The vertical singlet–triplet gap of 1,4-dioxin, by partitioning

1,4-Dioxin, C₄H₄O₂, is the planar ring O–CH–CH–O–CH–CH, numbered 1 to 6 in that order. The ring atoms lie on a circle in the yz plane, with z pointing from its centre to O1 and numbers increasing from +z towards +y, and outside bonds are radial. Its bonds, and their symmetric copies, are O1–C2 = 1.37, C2–C3 = 1.34 and C–H = 1.09 Å. Ĥ is the Coulomb Hamiltonian of 8 π electrons (36 more are frozen) in 6 orbitals: π₁² π₂² π₃² π₄² of Hartree–Fock (RHF) in cc-pVDZ, and the 2 virtual π combinations closest to the STO-3G space. Its rounded integrals define a finite-basis problem, not the continuum one. Energies are in mEh, with totals counted from E(RHF) = −303.454 Eh. The Fock levels are π₁ −643 (30% each on O1 and O4), π₂ −576 (43% each on O1 and O4), π₃ −397, π₄ −287 (20% each on O1 and O4), π₅ 248 and π₆ 340. Percentages are uncertified weights of orbitals on atoms and, below, of vectors in excitations i → a of the RHF determinant (only the largest are listed). The active orbitals are then relaxed to minimize the mean energy of the two states below (CASSCF), and keep their names.

Bound G = E(triplet) − E(singlet) between the lowest states of each spin in these orbitals (labels in D₂h), from growing sets of perturbatively selected configurations. Bounds are rounded outwards. Widths are taken from the printed bounds; other table entries, intermediate steps and diagnostics use unrounded values.

As an exception, the bounds on G come from the printed bounds on the two energies. The Ritz bound U is rounded up.

Each set starts from the heaviest configuration in its spin's lowest state, as found by an untimed diagonalization. The kept configurations give a Ritz bound U, with residual r. Replacing Ĥ's block among the others by anything smaller gives a lower bound, as a small Schur complement. Two choices are a flat floor q, and a scaled diagonal U + κ(D − U), with D each configuration's mean energy. The best q and κ are found from that whole block, and proved by Cholesky factorizations. For small r, the scaled bound is usually about U − e₂/κ, where e₂ = Σr²/(D − U) is the second-order correction.

The singlet (33 ¹Ag states) starts from RHF's occupations. Its largest second-order terms are 18.4 (π₃ π₄ → π₅ π₆), 8.35 (π₃² → π₅²) and 7.65 (π₄² → π₆²). With a residual norm of 195.57 and q = 241, the flat bound is 121.60 − √(119.40² + 195.57²) ≈ −107.6.
kept | ms | U | ‖r‖ | q | flat bound | e₂ | κ | scaled bound | state that limits κ
1 | 2 | 2.3 | 196 | 241 | −107.6 | 49.6 | 0.40 | −92.0 | 31% π₄² → π₅²
3 | 2 | −13.7 | 183 | 309 | −111.7 | 44.5 | 0.56 | −94.2 | 33% π₄² → π₅²
4 | 2 | −21.7 | 165 | 498 | −75.6 | 31.7 | 0.60 | −78.1 | 19% π₁ π₄ → π₅²
7 | 2 | −42.6 | 106 | 542 | −61.8 | 10.2 | 0.67 | −57.9 | 25% π₁ π₄ → π₆²
10 | 2 | −49.9 | 74.2 | 555 | −59.5 | 4.28 | 0.71 | −56.2 | 21% π₂² → π₅²
15 | 2 | −53.3 | 35.9 | 583 | −55.5 | 0.826 | 0.73 | −54.6 | 34% π₁ π₂ π₄ → π₅² π₆
With 10 kept, the scaled bound is 1.9 under the uncertified −54.290, and the flat one 5.2. Plain U − e₂ is no bound: with 1 kept it gives −47.3, above that −54.290.

The triplet (28 ³B₃g states) starts from π₄ → π₅. Its largest second-order terms are 46.9 (π₃ → π₆), 8.08 (π₃ π₄² → π₅² π₆) and 6.38 (π₂ π₄ → π₅ π₆). With a residual norm of 181.05 and q = 303, the flat bound is 228.20 − √(74.80² + 181.05²) ≈ 32.3.
kept | ms | U | ‖r‖ | q | flat bound | e₂ | κ | scaled bound | state that limits κ
1 | 1 | 153.5 | 181 | 303 | 32.3 | 78.1 | 0.47 | 52.9 | 54% π₃ → π₆
2 | 1 | 113.9 | 158 | 455 | 52.0 | 34.3 | 0.64 | 65.4 | 40% π₁ → π₅
4 | 1 | 99.5 | 129 | 607 | 67.8 | 18.5 | 0.66 | 72.1 | 43% π₂ π₄ → π₅ π₆
8 | 1 | 86.7 | 79.8 | 685 | 75.9 | 5.66 | 0.72 | 78.6 | 31% π₂ π₃ → π₅²
11 | 2 | 83.5 | 60.5 | 706 | 77.0 | 3.04 | 0.74 | 79.0 | 41% π₁ π₂ → π₅ π₆
14 | 2 | 82.6 | 54.6 | 719 | 77.6 | 2.37 | 0.78 | 79.3 | 28% π₂² π₄ → π₅ π₆²
With 11 kept, the scaled bound is 1.2 under the uncertified 80.241, and the flat one 3.2. Plain U − e₂ is no bound: with 4 kept it gives 81.0, above that 80.241.

Factorizations show that no other symmetry of either spin in this space falls below its bound. Row by row, with the better lower bound, G lies in [50.6, 245.5], [79.1, 208.1], [93.8, 175.1], [121.2, 144.6], [128.9, 139.7] and [132.6, 137.2]. The last is [3.60, 3.74] eV, with a width of 3.4% of the uncertified |G| = 134.5 mEh. In this space the singlet is lower, as row 1 is the first to show.